Dicke model of 20 qubits

N = 20 qubits with Pauli matrices X, Y, Z couple to an untruncated mode through q = a + a† and y = ΣXᵢ/√N. In units of a's quantum,
H = a†a + 2ΣZᵢ + qy.
Enclose the ground energy E over all spin sectors, and ⟨q²⟩.

Bounds and percentage ranges are rounded outwards (lower ends down, upper ends up), and product states' energies are rounded up. Gaps and percentage errors come from the printed numbers.

With |A|² = A†A, a†a = |a − a†|²/4 + q²/4 − 1/2, so the commuting coordinates x = (q, y) have the potential xᵀKx/4, with K = [1, 2; 2, 0]. The qubits' splitting is Δ = 4. If their total spin were an oscillator (Holstein–Primakoff), the squared frequencies would be the eigenvalues of diag(1, 4)(K + diag(0, 4)), so z² − 17z = 0 and z ≈ 0, 17.0. The unrounded roots estimate E as (Σ√z − 5)/2 − 40 ≈ −40.438. A product state with ⟨X⟩ = 0, and each mode in its best Gaussian state, gives E ≤ −40.000. Ritz's method on 1701 permutation-symmetric states about it gives E ≤ −40.351, a gain of C ≈ 0.351.

From below, subtract |A|²/4 for one operator A on each mode and each qubit, as if the ground state were a Gaussian in x.
For a: A = (a − a†) + 0.41q + 0.48y. Its commutator leaves (0.41 − 1)/2 = −0.295.
For a qubit: A = −icY + 2.04(X − y/√20) + (0.91q + 1.98y)/√20. Its own X has the weight 2.04 + (1.98 − 2.04)/20 = 2.037, so c = 4/2.037 ≈ 1.9637 makes the commutator supply 2Z. In the sum over the group, Σ(X − y/√N)² = N − y² and its cross terms cancel, so the group costs 20(c² + 2.04²)/4 ≤ 40.089.
Let W's rows be the linear forms in x that end each A. What is left of K is
K + diag(0, 2.04²) − WᵀW = [0.0038, 0.0014; 0.0014, 0.0108].
That is positive semidefinite, with the nonzero pivots 0.0038, 0.010, so E ≥ −0.295 − 40.089 = −40.384.

With more digits, and with parts of W left out:
restriction | lower bound | gap/C | time
no x in the mode's A (adiabatic) | −40.501 | 0.43 | 10 ms
W diagonal | −41.998 | 4.7 | 10 ms
no q in the qubits' A | −41.520 | 3.3 | 10 ms
no y in the mode's A | −40.432 | 0.23 | 10 ms
no restriction | −40.373 | 0.063 | 10 ms
The oscillator estimate is too low by 18% to 25% of C.

Re-optimized squares give H + 0.05q² ≥ −40.218 and H − 0.01q² ≥ −40.443. Subtracting E ≤ −40.351 and dividing shows 2.66 ≤ ⟨q²⟩ ≤ 9.2 in the ground state, where a's vacuum has 1.

With one thing changed, and C taken afresh in each row:
change | product state's ⟨X⟩ | its energy | oscillator estimate | E | gap/C
mode–qubit couplings × 0.25 | 0 | −40.0000000 | −40.0127341 | [−40.0127317, −40.0127286] | 2.4e-4
× 0.5 | 0 | −40.000000 | −40.054177 | [−40.054123, −40.054062] | 0.0011
× 0.75 | 0 | −40.00000 | −40.13931 | [−40.13881, −40.13823] | 0.0042
× 1.5 | 0.896 | −53.888 | unstable | [−54.258, −53.936] | 6.7
× 2 | 0.968 | −84.999 | unstable | [−85.296, −85.015] | 18
each N × 4 | 0 | −160.000 | −160.438 | [−160.397, −160.382] | 0.039
each N × 20 | 0 | −800.0000 | −800.4384 | [−800.4141, −800.4047] | 0.023